When does a Dirac level dive? Critical couplings of the softened Coulomb field 1/(r + 0.02) in two dimensions

In the continuum in two dimensions (ħ = c = 1, unit mass), the radial Dirac equations are G′ + κG/r = (1 + E − V)F and F′ − κF/r = (1 − E + V)G. Here V = −ζf, with f = 1/(r + 0.02). For κ = −1/2, 1/2 and −3/2, bound the ζ at which the lowest level reaches the lower continuum, E = −1. Errors are relative to that ζ.

Bounds are rounded outwards (lower ones down, upper ones up). Errors come from the printed numbers.

At E = −1, eliminating F leaves the form ∫[(G′ + κG/r)²/(ζf) + (2 − ζf)G²] dr, which is positive until the level dives. Completing the square with any y(r) gives ζ ≥ inf L, where L = (2 + y′ − 2κy/r)/((1 + y²)f). Setting the form to zero for a trial G, with averages in G², gives ζ ≤ (1 + √(1 + PK))/P, with P = ⟨f⟩ and K = ⟨(G′/G + κ/r)²/f⟩. From a simple start, and with coefficients from convex optimization, each step adds the term that does best and can be rounded and proved in interval arithmetic, with near ties going to the shorter formula. A few of the others, picked by rank, are compared with it, using unrounded and uncertified optima. The tables give L at a few radii, the lower bound's error, and the time to round and prove it. Errors are measured from the middle of a validated node count's interval.

Take κ = −1/2.
1. With y = 0.8, L = (2 + 0.8/r)/(1.64f) ≥ 0.73, tightest at r ≈ 0.090.
2. Adding ln(1 + 50r) removes 92% of the error. That gain would be 91% as large with 1/(0.2 + r) and 39% with r/(0.0004 + r²). With y = 0.03 + 0.39 ln(1 + 50r), y′ + y/r = 0.03/r + 0.39(ln(1 + 50r)/r + 50/(1 + 50r)) and L ≥ 0.978, tightest at r ≈ 0.013 and 0.16.
3. Adding √r removes 67% of the error. That gain would be 90% as large with r e^(−5r) and 25% with e^(−10r). With y = 0.02 + 0.26 ln(1 + 50r) + 0.843√r, y′ + y/r = 0.02/r + 0.26 ln(1 + 50r)/r + 13/(1 + 50r) + 1.2645/√r and L ≥ 0.9929, tightest at r ≈ 0.030 and 0.30.
A node count gives 1.00036 < ζ < 1.00037.
step | L(0.007) | L(0.038) | L(0.13) | L(0.37) | L(1) | error | time
1 | 1.91 | 0.82 | 0.75 | 0.99 | 1.74 | 27% | 9 ms
2 | 0.990 | 0.989 | 0.979 | 1.004 | 1.169 | 2.2% | 30 ms
3 | 1.0698 | 0.9939 | 0.9970 | 0.9936 | 1.0217 | 0.75% | 0.1 s
G = √r e^(−4.8r) has P ≈ 6.79445 and K = ⟨4.8²/f⟩ = 5.2608, so ζ ≤ 1.040 (4.0%). G = √r e^(−3.7√r) has P ≈ 5.86360 and K = ⟨(1.85/√r)²/f⟩ = 12141661/3000000 ≈ 4.04722, so ζ ≤ 1.019 (1.9%).

Take κ = 1/2.
1. With y = −0.8, L = (2 + 0.8/r)/(1.64f) ≥ 0.73, tightest at r ≈ 0.089.
2. Adding 1/√r removes 83% of the error. That gain would be 92% as large with ln(1 + 100r). With y = 0.6 − 0.418/√r, y′ − y/r = −0.6/r + 0.627/r^(3/2) and L ≥ 1.18, tightest at r ≈ 0.020 and 0.25.
3. Adding √r removes 60% of the error. That gain would be 96% as large with e^(−2r). The constant drops out. With y = −0.3/√r + 0.96√r, y′ − y/r = 0.45/r^(3/2) − 0.48/√r and L ≥ 1.234, tightest at r ≈ 0.043 and 0.27.
A node count gives 1.26944 < ζ < 1.26945.
step | L(0.006) | L(0.029) | L(0.094) | L(0.29) | L(1) | error | time
1 | 2.15 | 0.88 | 0.73 | 0.90 | 1.74 | 42% | 8 ms
2 | 1.355 | 1.195 | 1.251 | 1.186 | 2.001 | 7.0% | 30 ms
3 | 1.625 | 1.245 | 1.246 | 1.235 | 1.400 | 2.8% | 40 ms
G = r^(3/2) e^(−8.7r) has P ≈ 5.00383 and K = ⟨(2/r − 8.7)²/f⟩ = 7.3138, so ζ ≤ 1.43 (13%). G = r² e^(−11r^(1/3)) has P ≈ 4.13273 and K = ⟨(2.5/r − 11/(3r^(2/3)))²/f⟩ = 78529/18900 ≈ 4.15497, so ζ ≤ 1.2735 (0.32%).

Take κ = −3/2.
1. With y = 0.9, L = (2 + 2.7/r)/(1.81f) ≥ 1.87, tightest at r ≈ 0.16.
2. Adding ln(1 + 50r) removes 94% of the error. That gain would be 95% as large with r/(0.2 + r). With y = 0.07 + 0.348 ln(1 + 50r), y′ + 3y/r = 0.21/r + 1.044 ln(1 + 50r)/r + 17.4/(1 + 50r) and L ≥ 2.074, tightest at r ≈ 0.24.
3. Adding r e^(−5r) removes 78% of the error. That gain would be 89% as large with √r. With y = 0.068 + 0.371 ln(1 + 50r) − 0.6r e^(−5r), y′ + 3y/r = 0.204/r + 1.113 ln(1 + 50r)/r + 18.55/(1 + 50r) + (3r − 2.4)e^(−5r) and L ≥ 2.0849, tightest at r ≈ 0.053 and 0.41.
A node count gives 2.08802 < ζ < 2.08803.
step | L(0.03) | L(0.081) | L(0.19) | L(0.42) | L(1) | error | time
1 | 2.54 | 1.97 | 1.88 | 2.05 | 2.65 | 10% | 10 ms
2 | 2.078 | 2.084 | 2.076 | 2.088 | 2.212 | 0.67% | 30 ms
3 | 2.0895 | 2.0851 | 2.0853 | 2.0850 | 2.1356 | 0.15% | 0.1 s
G = r^(3/2) e^(−8.5r) has P ≈ 4.90339 and K = ⟨8.5²/f⟩ = 18.445, so ζ ≤ 2.155 (3.2%). G = r^(5/2) e^(−14r^(1/3)) has P ≈ 4.57332 and K = ⟨(1/r − 14/(3r^(2/3)))²/f⟩ = 11777248/745875 ≈ 15.7898, so ζ ≤ 2.0896 (0.075%).

The local and trial bounds alone prove that κ = −1/2 dives before κ = 1/2, and prove that κ = 1/2 dives before κ = −3/2.